The head of the 3 ← 0 band of ¹⁴N³⁵Cl

For the ³Σ⁻ state of ¹⁴N³⁵Cl, with electron spin ignored, let ρ = r/(1.626 Å) > 0 be the scaled bond length and z = 1 − 1/ρ. At rotational quantum number J, in cm⁻¹,

H_J = 0.6377(−d²/dρ² + J(J + 1)/ρ²) + V, V = 262100z² − 281000z³ − 163000z⁴ − 581000z⁵ + 4800000z⁶.

The constant B = 0.6377 belongs to the reduced mass 9.999 u. V was fitted to CCSD(T)/def2-TZVPP energies from 1.40 to 2.00 Å (rms error 5 cm⁻¹ about its unrounded minimum) and made to keep a single well outside that range; the rounded numbers define H_J.

Its eigenvalues are E(v, J), v = 0, 1, …. The R branch has lines R(J) = E(3, J + 1) − E(0, J). Find a J at which they stop rising and turn back, and prove it. All claims are about this model, not about experiment.

Bounds, including derived ones, are rounded outwards (lower ones down, upper ones up). Widths come from the rounded bounds, not all of which are printed.

An uncertified grid solution has rotational constants B₀ = 0.63459 and B₃ = 0.61569. With m = J + 1 the lines are then near 2382.55 + 1.25028m − 0.0189m², highest at J ≈ 32.1. The centrifugal term −4Dm³, with D = 0.6377²/262100 = 1.55×10⁻⁶, moves this to 31.6, and the grid's own lines peak at J = 32. A proof needs opposite signs for

R(32) − R(31) = E(3, 33) − E(3, 32) − E(0, 32) + E(0, 31),
R(33) − R(32) = E(3, 34) − E(3, 33) − E(0, 33) + E(0, 32).

Upper bounds alone decide neither. Sharp lower bounds up to v = 3 need a rough one on v = 4. Sturm's theorem gives V ≥ 189000(z − 0.0022)² − 4 on z < 1. This Kratzer potential has the exact levels 189000·0.9978²·(1 − g/n²) − 4, with g = 189000/0.6377 = 296377.607 and n = v + ½ + √(g + (J + ½)²). Hence E(4, 31) ≥ 3681.1 (n = 549.816291), E(4, 32) ≥ 3720.5 (n = 549.874969), E(4, 33) ≥ 3761.1 (n = 549.935475) and E(4, 34) ≥ 3802.9 (n = 549.997807).

At J = 33, the 4 functions ρ^(629 + k) exp(−620ρ), k = 0, 1, 2, 3, have Ritz values θ = 1117.462, 1916.691, 2704.423, 3480.817, rounded up. The residuals (H − θᵢ)φᵢ of the Ritz vectors have the Gram matrix

G ≈ [49.5490, −215.874, 22.2647, 20.2669; −215.874, 969.787, −356.712, 114.086; 22.2647, −356.712, 2523.33, −938.010; 20.2669, 114.086, −938.010, 4843.85].

The distances to 3761.1 are d = 2643.64, 1844.41, 1056.68, 280.284. Lehmann's lower bounds are the eigenvalues of the matrix form of Temple's formula,

θᵢδᵢⱼ − Gᵢⱼ/√(dᵢdⱼ) ≈ [1117.443, 0.098, −0.013, −0.024; 0.098, 1916.164, 0.256, −0.159; −0.013, 0.256, 2702.034, 1.724; −0.024, −0.159, 1.724, 3463.534],

namely E(0, 33) ≥ 1117.442, E(1, 33) ≥ 1916.164, E(2, 33) ≥ 2702.030 and E(3, 33) ≥ 3463.538.

The table's first two rows take their upper bounds from ρ^629 to ρ^632, times exp(−620ρ), and each later row adds one power at either end. Widths of enclosures are relative to 2B = 1.2754, the spacing of lines near the band's origin. Bounds that are not printed are kept to 7 decimals. Lehmann's times leave out optimizing the Kratzer potential and the exponents.

lower bounds | width of E(0, 33) | width of E(3, 33) | R(32) − R(31) | R(33) − R(32) | time
Kratzer | 5360% | 30700% | [−461, 461] | [−461, 461] | 200 ms
Lehmann, 4 functions | 1.6% | 1350% | [−18, 18] | [−18, 18] | 20 ms
Lehmann, 6 functions | 0.0035% | 1300% | [−17, 17] | [−17, 17] | 20 ms
Lehmann, 8 functions | 2.4×10⁻⁵% | 3.6% | [−0.046, 0.048] | [−0.085, 0.008] | 30 ms
Lehmann, 10 functions | 7.8×10⁻⁶% | 0.11% | [−0.0007, 0.0019] | [−0.0401, −0.0371] | 40 ms
Lehmann, 12 functions | 7.8×10⁻⁶% | 0.0047% | [0.00061, 0.00073] | [−0.03858, −0.03845] | 40 ms
Lehmann, 14 functions | 7.8×10⁻⁶% | 3.9×10⁻⁵% | [0.0006701, 0.0006712] | [−0.0385113, −0.0385101] | 50 ms

Both signs are first decided with 12 functions. The last row gives

J | E(0, J) | E(3, J + 1) | R(J)
31 | [1035.3766661, 1035.3766662] | [3438.3705770, 3438.3705774] | [2402.9939108, 2402.9939113]
32 | [1075.7866694, 1075.7866695] | [3478.7812509, 3478.7812514] | [2402.9945814, 2402.9945820]
33 | [1117.4461369, 1117.4461370] | [3520.4022077, 3520.4022082] | [2402.9560707, 2402.9560713]

So the R branch of ¹⁴N³⁵Cl turns back at J = 32, about 20.4 cm⁻¹ above the band's origin. Both estimates name the right line.

Gaps and ratios use the printed bounds unless stated. Intermediate decimals and uncertified values are each rounded from full precision.